Weighted cluster bounds for the Kondo lattice model on the zigzag ladder at n = 1

Spin-½ electrons move on an infinite one-dimensional lattice. Each site i also has a localized spin ½, labelled i′. The bonds are of two types:
  α (first neighbours): j–(j+1), with t = 1
  β (second neighbours): j–(j+2), with t = −1
Each site has four bonds.

  H = −Σ_bonds t T_ij + Σ_sites J_K S_i·S_i′,

with T_ij = Σ_σ (c†_iσ c_jσ + h.c.), n_i = n_i↑ + n_i↓ and S_i the spin at i. Here J_K = 1.5. There is n = 1 electron per site, and e is the ground-state energy per site. How well do clusters of 2 to 5 sites, and stars, bound e from below?

Bounds are rounded outwards (lower ones down, upper ones up), and levels are rounded down unless marked “about”. Unless stated otherwise, gaps and percentages come from the printed numbers.

Single bonds. Sharing each site's terms equally among its bonds writes H as a sum of two-site operators h.
  α, 1 per cell: h = −T_12 + 0.375(S_1·S_1′ + S_2·S_2′). With N = 0 to 4 electrons the lowest levels are 0, −3/32 − 0.0625√313 ≥ −1.1995, −2.0321, −3/32 − 0.0625√313 ≥ −1.1995 and 0.
  β, 1 per cell: h = T_12 + 0.375(S_1·S_1′ + S_2·S_2′). The levels are 0, −3/32 − 0.0625√313 ≥ −1.1995, −2.0321, −3/32 − 0.0625√313 ≥ −1.1995 and 0.
The minima add, so e ≥ −2.0321 − 2.0321 = −4.0642.

Stars. Give each site its own terms and half of each of its bonds. Its neighbours then enter through a single orbital 2, with hopping ½√(Σt²).
  Σt² = 4 × 1², so h = −T_12 + 1.5 S_1·S_1′, with lowest levels 0, −0.5625 − 0.0625√337 ≥ −1.7099, −2.1557, −0.5625 − 0.0625√337 ≥ −1.7099 and 0 for N = 0 to 4.
So e ≥ −2.1557.

Upper bounds come from trial states. Uncorrelated sites, filled at random so as to minimize just the on-site terms, have energy −1.125. A Fermi sea among frozen local spins (hardly any net spin) gives e ≤ −1.6495. Matrix-product states of bond dimension 16, 40 and 100 give e ≤ −1.7937, −1.8498 and −1.8700. A gap is the distance from a lower bound to −1.8700, relative to the energy −1.125 + 1.8700 = 0.7450 gained over the uncorrelated sites.

Anderson's clusters. Averaging a ground state over the lattice's symmetries keeps its energy and gives equivalent terms equal means. So if a cluster operator h has the same total coefficient, for each type of term, as one cell of H − μ Σ n_i, then e − μ = ⟨h⟩, which is at least the lowest level λ of h over all sectors of particle number and Sᶻ. Each bound has its own best μ, and a cluster's means refer to a mixture of the lowest states of h with the right density. The table gives the lower bound on e when each total is shared equally, and when the shares are optimized.
row | sites | shape | bonds | largest sector | equal weights | optimized | gap | seconds
(a) | 0 1 2 | triangle | 2α 1β | 56 | −2.7354 | −2.5269 | 88% | <0.1
(b) | 0 1 2 3 | two triangles | 3α 2β | 346 | −2.3363 | −2.3151 | 60% | 0.1
(c) | 0 1 2 3 4 | three triangles | 4α 3β | 2252 | −2.1699 | −2.0717 | 27% | 2

Number the sites as listed, from 1. Row (a) has bonds α 12 23, β 13. Its optimized weights, at μ = −1.07, round to
  h = −(T_12 + T_23)/2 + T_13 + 1.5(S_1·S_1′ + S_3·S_3′)/2 + 0.83(n_1 + n_3)/2 + 0.24 n_2.
With 0, 1, 2, … electrons the lowest levels are about 0.00, −1.01, −1.458, −1.457, −1.456, 0.04, 2.14. The proved minimum gives e ≥ −1.4580 − 1.07 = −2.5280. A separate certificate, not shown, has less rounded coefficients, and its own minimum over all particle numbers gives −2.5269.

Row (b) has bonds α 12 23 34, β 13 24. Its optimized weights, at μ = 0, round to
  h = −0.72(T_12 + T_34)/2 − 0.28 T_23 + (T_13 + T_24)/2 + 0.44(S_1·S_1′ + S_4·S_4′)/2 + 1.06(S_2·S_2′ + S_3·S_3′)/2 − 0.07(n_1 + n_4)/2 + 0.07(n_2 + n_3)/2.
The levels are about 0.00, −0.92, −1.68, −2.11, −2.315, −2.26, −2.12, −1.22, 0.00. The proved minimum gives e ≥ −2.3151.

Row (c) has bonds α 12 23 34 45, β 13 24 35. In its certificate, at μ = −0.07, h is the sum over rows of the coefficient times the average of the operators.
operators | equal share | mean at equal shares (uncertified) | optimized coefficient, rounded
T_ij on α bonds, total −1:
  T_12, T_45 | 1/2 | 0.77 | −0.21
  T_23, T_34 | 1/2 | 0.46 | −0.79
T_ij on β bonds, total 1:
  T_13, T_35 | 2/3 | −1.07 | 0.82
  T_24 | 1/3 | −0.99 | 0.18
S_i·S_i′, total 1.5:
  S_1·S_1′, S_5·S_5′ | 2/5 | −0.35 | 0.16
  S_2·S_2′, S_4·S_4′ | 2/5 | −0.38 | 0.26
  S_3·S_3′ | 1/5 | −0.24 | 1.08
n_i, total 0.07:
  n_1, n_5 | 2/5 | 0.95 | −0.07
  n_2, n_4 | 2/5 | 1.01 | 0.06
  n_3 | 1/5 | 1.09 | 0.08
The levels are about 0.00, −1.20, −1.50, −1.77, −1.94, −2.002, −2.001, −1.959, −1.88, −1.28, 0.14. The proved minimum gives e ≥ −2.0017 − 0.07 = −2.0717. Equal weights let ⟨T_12⟩ exceed ⟨T_23⟩ by 0.31, and the optimum brings both to about 0.67.

Reweighting (c) gains 0.0982, or 33% of its gap at equal weights. By the unrounded bounds of separate runs, reweighting only S_i·S_i′ gives 12% of that gain, only T_ij gives 11% and only n_i gives 5%. Reweighting all but S_i·S_i′ gives 19%, all but T_ij gives 14% and all but n_i gives 91%.

The gap 0.2017 of (c) splits among the terms of H by the difference of their uncertified means:
term | coefficient per site | mean in the bound | in the best trial state | part of the gap
T_ij on α bonds | −1 | 0.674 | 0.579 | 0.095
T_ij on β bonds | 1 | −0.959 | −0.648 | 0.311
S_i·S_i′ | 1.5 | −0.293 | −0.429 | −0.204

Result: −2.0717 ≤ e ≤ −1.8700, a gap of 27%. The lower bound comes from row (c), as worked above. The best mean-field energy found, −1.6495, is too high by 0.2205 to 0.4222.